Casimir bounds for a Heisenberg magnet on a graph of twelve sites and 17 bonds

Site i has spin sᵢ and spin vector Sᵢ (ħ = 1). Enclose the lowest eigenvalue E₀ of
  (a) H = S₁·S₂ + S₁·S₃ + S₂·S₄ + S₂·S₅ + S₃·S₅ + S₃·S₆ + S₄·S₇ + S₅·S₇ + S₅·S₈ + S₆·S₈ + S₆·S₉ + S₇·S₁₀ + S₈·S₁₀ + S₈·S₁₁ + S₉·S₁₁ + S₁₀·S₁₂ + S₁₁·S₁₂, with all spins 1/2
  (b) H = 2S₁·S₂ + 2S₁·S₃ + 2S₂·S₄ + 3S₂·S₅ + 2S₃·S₅ + 2S₃·S₆ + 2S₄·S₇ + 2S₅·S₇ + 5S₅·S₈ + 3S₆·S₈ + 3S₆·S₉ + 2S₇·S₁₀ + 3S₈·S₁₀ + 5S₈·S₁₁ + 5S₉·S₁₁ + 3S₁₀·S₁₂ + 5S₁₁·S₁₂, with all spins 1/2
  (c) H = 2S₁·S₂ + S₁·S₃ + 2S₂·S₄ + 3S₂·S₅ + S₃·S₅ + S₃·S₆ + 2S₄·S₇ + S₅·S₇ + 2S₅·S₈ + 3S₆·S₈ + 3S₆·S₉ + S₇·S₁₀ + S₈·S₁₀ + 3S₈·S₁₁ + 3S₉·S₁₁ + 3S₁₀·S₁₂ + S₁₁·S₁₂, with spin 2 on sites 1, 4, 9 and 12; 3/2 on sites 2, 3, 5, 6, 7, 8, 10 and 11

Bounds are rounded outwards (lower ones down, upper ones up). Percentages come from the rounded numbers as printed.

(a) Giving each term its own lowest eigenvalue, E₀ ≥ −51/4. Larger blocks can do better, and the addition of angular momenta solves some of them.

If the spins of two groups of sites add up to p ≥ q, the scalar product of their spin vectors is at least −q(p + 1). Allowing stars (a site with some of its neighbours), write H as the sum of the left sides in
  S₂·(S₁ + S₄ + S₅) ≥ −(1/2)·(5/2) = −5/4
  S₃·(S₁ + S₅ + S₆) ≥ −5/4
  S₇·(S₄ + S₅ + S₁₀) ≥ −5/4
  S₈·(S₅ + S₆ + S₁₀ + S₁₁) ≥ −(1/2)·3 = −3/2
  S₉·(S₆ + S₁₁) ≥ −(1/2)·2 = −1
  S₁₂·(S₁₀ + S₁₁) ≥ −1
So E₀ ≥ −29/4 = −7.25. Allowing bipartite blocks (two groups with every bond between them) gains nothing.

For an upper bound, take the state with
  S₁ + S₄ + S₅ (spin 3/2) and S₂ + S₃ + S₇ (spin 3/2) coupled to spin 0, with scalar product −15/4
  S₈ + S₉ (spin 1) and S₆ + S₁₁ (spin 1) coupled to spin 0, with scalar product −2
  the singlet S₁₀·S₁₂ = −3/4
In a group of sites at its largest spin p, Sᵢ acts as sᵢ/p times the group's spin, and an inner bond gives sᵢsⱼ. A bond between separate factors of the state gives ⟨Sᵢᶻ⟩⟨Sⱼᶻ⟩. This gives ⟨H⟩ = −5/12 − 5/12 − 5/12 − 5/12 − 5/12 − 5/12 − 5/12 − 1/2 − 1/2 − 1/2 − 1/2 − 3/4 = −17/3 ≤ −5.6666.

Hence −7.25 ≤ E₀ ≤ −5.6666, a gap of 28% of the trial energy's depth below the spectrum's mean (at 0). Numerically (uncertified) E₀ ≈ −6.6917, so the upper bound has 65% of the slack.

(b) Term by term, E₀ ≥ −153/4.

Allowing stars, write H as the sum of the left sides in
  S₅·S₈ ≥ −(1/2)·(3/2) = −3/4
  2S₂·(S₁ + S₄ + S₅) ≥ −2·(1/2)·(5/2) = −5/2
  S₃·(S₁ + S₆) ≥ −1
  S₃·(S₁ + S₅ + S₆) ≥ −5/4
  S₅·(S₂ + S₃ + S₇ + S₈) ≥ −3/2
  S₇·(S₄ + S₁₀) ≥ −1
  S₇·(S₄ + S₅ + S₁₀) ≥ −5/4
  3S₈·(S₅ + S₆ + S₁₀ + S₁₁) ≥ −3·(1/2)·3 = −9/2
  3S₉·(S₆ + S₁₁) ≥ −3·(1/2)·2 = −3
  2S₁₁·(S₈ + S₉ + S₁₂) ≥ −5/2
  3S₁₂·(S₁₀ + S₁₁) ≥ −3
The shared terms add up: 1 + 1 + 3 = 5 for S₅·S₈; 2 + 1 = 3 for S₂·S₅; 1 + 1 = 2 for S₁·S₃, S₃·S₆, S₃·S₅, S₅·S₇, S₄·S₇, S₇·S₁₀; 3 + 2 = 5 for S₈·S₁₁, S₉·S₁₁; 2 + 3 = 5 for S₁₁·S₁₂. So E₀ ≥ −89/4 = −22.25. Allowing bipartite blocks gains nothing.

For an upper bound, take the state with
  S₂ + S₇ (spin 1) and S₄ + S₅ (spin 1) coupled to spin 0, with scalar product −2
  S₆ + S₁₀ + S₁₁ (spin 3/2) and S₈ + S₉ + S₁₂ (spin 3/2) coupled to spin 0, with scalar product −15/4
  the singlet S₁·S₃ = −3/4
This gives ⟨H⟩ = 2·(−3/4) + 2·(−1/2) + 3·(−1/2) + 2·(−1/2) + 2·(−1/2) + 3·(−5/12) + 3·(−5/12) + 3·(−5/12) + 5·(−5/12) + 5·(−5/12) + 3·(−5/12) + 5·(−5/12) = −69/4 = −17.25.

Hence −22.25 ≤ E₀ ≤ −17.25, a gap of 29% of the trial energy's depth below the spectrum's mean (at 0). Numerically E₀ ≈ −20.0361, so the upper bound has 56% of the slack.

(c) Term by term, E₀ ≥ −273/2.

Allowing stars, write H as the sum of the left sides in
  S₁·S₃ ≥ −(3/2)·3 = −9/2
  2S₄·S₇ ≥ −2·(3/2)·3 = −9
  2S₁₀·S₁₂ ≥ −9
  2S₂·(S₁ + S₄ + S₅) ≥ −2·(3/2)·(13/2) = −39/2
  S₅·(S₂ + S₃ + S₇ + S₈) ≥ −(3/2)·7 = −21/2
  S₆·(S₈ + S₉) ≥ −(3/2)·(9/2) = −27/4
  S₆·(S₃ + S₈ + S₉) ≥ −(3/2)·6 = −9
  S₈·(S₅ + S₆ + S₁₀ + S₁₁) ≥ −21/2
  S₉·(S₆ + S₁₁) ≥ −2·4 = −8
  S₁₀·(S₇ + S₁₂) ≥ −27/4
  S₁₁·(S₈ + S₉) ≥ −27/4
  S₁₁·(S₈ + S₉ + S₁₂) ≥ −(3/2)·(13/2) = −39/4
Here 2 + 1 = 3 for S₁₀·S₁₂, S₂·S₅; 1 + 1 = 2 for S₅·S₈; 1 + 1 + 1 = 3 for S₆·S₈, S₆·S₉, S₈·S₁₁, S₉·S₁₁. So E₀ ≥ −110. Allowing bipartite blocks gains nothing.

For an upper bound, take the state with
  S₁ + S₄ + S₅ (spin 11/2) and S₂ coupled to spin 4 up, with scalar product −39/4 and ⟨S₁ᶻ⟩ = ⟨S₄ᶻ⟩ = 104/55, ⟨S₂ᶻ⟩ = −6/5, ⟨S₅ᶻ⟩ = 78/55
  S₁₀ and S₇ + S₁₂ (spin 7/2) coupled to spin 2 down, with scalar product −27/4 and ⟨S₇ᶻ⟩ = −9/7, ⟨S₁₀ᶻ⟩ = 1, ⟨S₁₂ᶻ⟩ = −12/7
  S₈ + S₉ (spin 7/2) and S₆ + S₁₁ (spin 3) coupled to spin 1/2 down, with scalar product −27/2 and ⟨S₆ᶻ⟩ = ⟨S₁₁ᶻ⟩ = 1/2, ⟨S₈ᶻ⟩ = −9/14, ⟨S₉ᶻ⟩ = −6/7
  S₃ᶻ = −3/2
The moments follow from a rule: if spins p and q are coupled to total spin S with Sᶻ = S, the first has the mean z component [S(S+1) + p(p+1) − q(q+1)]/(2S + 2). This gives ⟨H⟩ = 2·(−39/11) + (104/55)·(−3/2) + 2·(−39/11) + 3·(−117/44) + (−3/2)·(78/55) + (−3/2)·(1/2) + 2·(104/55)·(−9/7) + (78/55)·(−9/7) + 2·(78/55)·(−9/14) + 3·(−81/28) + 3·(−27/7) − 81/28 − 9/14 + 3·(−81/28) + 3·(−27/7) + 3·(−27/7) + (1/2)·(−12/7) ≤ −92.8461.

Hence −110 ≤ E₀ ≤ −92.8461, a gap of 18% of the trial energy's depth below the spectrum's mean (at 0).